Barta and Temple with polynomials for a quadratic-plus-quartic potential in a disc

(a) A particle in the unit disc, with ψ = 0 on the boundary, has H = −∇² + V with V = 8r⁴ − 8r² (ħ²/2m = 1). E₀ is its lowest energy. Enclose E₀.
(b) As in (a), with V = 20r⁴ − 8r².

Bounds are rounded outwards (lower ones down, upper ones up), the second level without V is rounded down, and energy variances are rounded up. Gaps and percentages come from the rounded numbers as printed.

(a) The ground state has no node, so work among radial states. Here ∇²ψ = ψ″ + ψ′/r, with weight r.

If ψ > 0 inside, Barta's inequality gives E₀ ≥ inf U, where U = Hψ/ψ.

For ψ = (1 − r²)(1 − r²/3) = 1 − 4r²/3 + r⁴/3, Hψ = 16/3 − 40r²/3 + 56r⁴/3 − 40r⁶/3 + 8r⁸/3, and
  (3 − r²)(U − 25/6) = 7/2 − 119r²/6 + 32r⁴ − 8r⁶ = (r² − 3/8)²(24 − 8r²) + 2(r² − 17/96)² + 287/4608 ≥ 0
so E₀ ≥ 25/6 > 4.1666.

For ψ = (1 − r²)(1 − r²/6 − r⁴/10) = 1 − 7r²/6 + r⁴/15 + r⁶/10, Hψ = 14/3 − 136r²/15 + 206r⁴/15 − 148r⁶/15 − 4r⁸/15 + 4r¹⁰/5, and
  (30 − 5r² − 3r⁴)(U − 107/25) = 58/5 − 553r²/5 + 7321r⁴/25 − 16r⁶ − 24r⁸ = (r² − 1/5)²[(1 − r²)(248/5 + 24r²) + 5849/25] + 161/625 + 481r²/125 ≥ 0
so E₀ ≥ 107/25 = 4.28.

Without V the second level of this sector is j² > 30, with j the second zero of the Bessel function of order 0. As
  V + 2 = 2 − 8r² + 8r⁴ = 8(r² − 1/2)² ≥ 0
H's second level is E₁ ≥ 30 − 2 = 28 = ρ. If E₁ ≥ ρ, then (H − E₀)(H − ρ) ≥ 0, so a state of mean energy η < ρ and variance σ² gives Temple's bounds η − σ²/(ρ − η) ≤ E₀ ≤ η.

For ψ = 1 − 4r²/3 + r⁴/3, (H − 5)ψ = 1/3 − 20r²/3 + 17r⁴ − 40r⁶/3 + 8r⁸/3. Averaging over the normalized measure, ⟨rⁿ⟩ = 2/(n + 2). Then
  ‖ψ‖² = ⟨1 − 8r²/3 + 22r⁴/9 − 8r⁶/9 + r⁸/9⟩ = 1 − 4/3 + 22/27 − 2/9 + 1/45 = 38/135
  (ψ, (H − 5)ψ) = ⟨1/3 − 64r²/9 + 26r⁴ − 344r⁶/9 + 235r⁸/9 − 8r¹⁰ + 8r¹²/9⟩ = 1/3 − 32/9 + 26/3 − 86/9 + 47/9 − 4/3 + 8/63 = −2/21
  ‖(H − 5)ψ‖² = ⟨1/9 − 40r²/9 + 502r⁴/9 − 2120r⁶/9 + 4217r⁸/9 − 4400r¹⁰/9 + 2416r¹²/9 − 640r¹⁴/9 + 64r¹⁶/9⟩ = 1/9 − 20/9 + 502/27 − 530/9 + 4217/45 − 2200/27 + 2416/63 − 80/9 + 64/81 = 206/2835
so η = 5 + (−2/21)/(38/135) = 620/133 and σ² = (206/2835)/(38/135) − (45/133)² < 0.144. Thus E₀ ≥ 620/133 − 0.144/(28 − 620/133) > 4.6554.

So 4.6554 ≤ E₀ ≤ 4.6617, a gap of 0.11% of the kinetic energy (5.80). Numerically (uncertified) E₀ ≈ 4.65865. On the same scale the lower bounds 4.1666, 4.2800 and 4.6554 miss it by 8.5%, 6.5% and 0.056%, and the upper by 0.053%.

(b) For ψ = (1 − r²)(1 − r²/3) = 1 − 4r²/3 + r⁴/3, Hψ = 16/3 − 40r²/3 + 92r⁴/3 − 88r⁶/3 + 20r⁸/3, and
  (3 − r²)(U − 29/6) = 3/2 − 115r²/6 + 68r⁴ − 20r⁶ = (r² − 1/6)²(637/12 − 20r²) + (33/4)(r² − 1/18)² ≥ 0
so E₀ ≥ 29/6 > 4.8333.

As
  V + 4/5 = 4/5 − 8r² + 20r⁴ = 20(r² − 1/5)² ≥ 0
H's second level is E₁ ≥ 30 − 4/5 > 29 = ρ.

For ψ = 1 − 7r²/4 + r⁴ − r⁶/4, (H − 6)ψ = 1 − 27r²/2 + 37r⁴ − 83r⁶/2 + 22r⁸ − 5r¹⁰. Averaging over the normalized measure, ⟨rⁿ⟩ = 2/(n + 2). Then
  ‖ψ‖² = ⟨1 − 7r²/2 + 81r⁴/16 − 4r⁶ + 15r⁸/8 − r¹⁰/2 + r¹²/16⟩ = 1 − 7/4 + 27/16 − 1 + 3/8 − 1/12 + 1/112 = 5/21
  (ψ, (H − 6)ψ) = ⟨1 − 61r²/4 + 493r⁴/8 − 120r⁶ + 135r⁸ − 377r¹⁰/4 + 329r¹²/8 − 21r¹⁴/2 + 5r¹⁶/4⟩ = 1 − 61/8 + 493/24 − 30 + 27 − 377/24 + 47/8 − 21/16 + 5/36 = −13/144
  ‖(H − 6)ψ‖² = ⟨1 − 27r² + 1025r⁴/4 − 1082r⁶ + 5067r⁸/2 − 3675r¹⁰ + 13941r¹²/4 − 2196r¹⁴ + 899r¹⁶ − 220r¹⁸ + 25r²⁰⟩ = 1 − 27/2 + 1025/12 − 541/2 + 5067/10 − 1225/2 + 13941/28 − 549/2 + 899/9 − 22 + 25/11 = 593/3465
so η = 6 + (−13/144)/(5/21) = 1349/240 and σ² = (593/3465)/(5/21) − (91/240)² < 0.576. Thus E₀ ≥ 1349/240 − 0.576/(29 − 1349/240) > 5.5961.

So 5.5961 ≤ E₀ ≤ 5.6209, a gap of 0.43% of the kinetic energy (5.81). Numerically (uncertified) E₀ ≈ 5.60148. On the same scale the lower bounds 4.8333 and 5.5961 miss it by 13% and 0.093%, and the upper by 0.33%.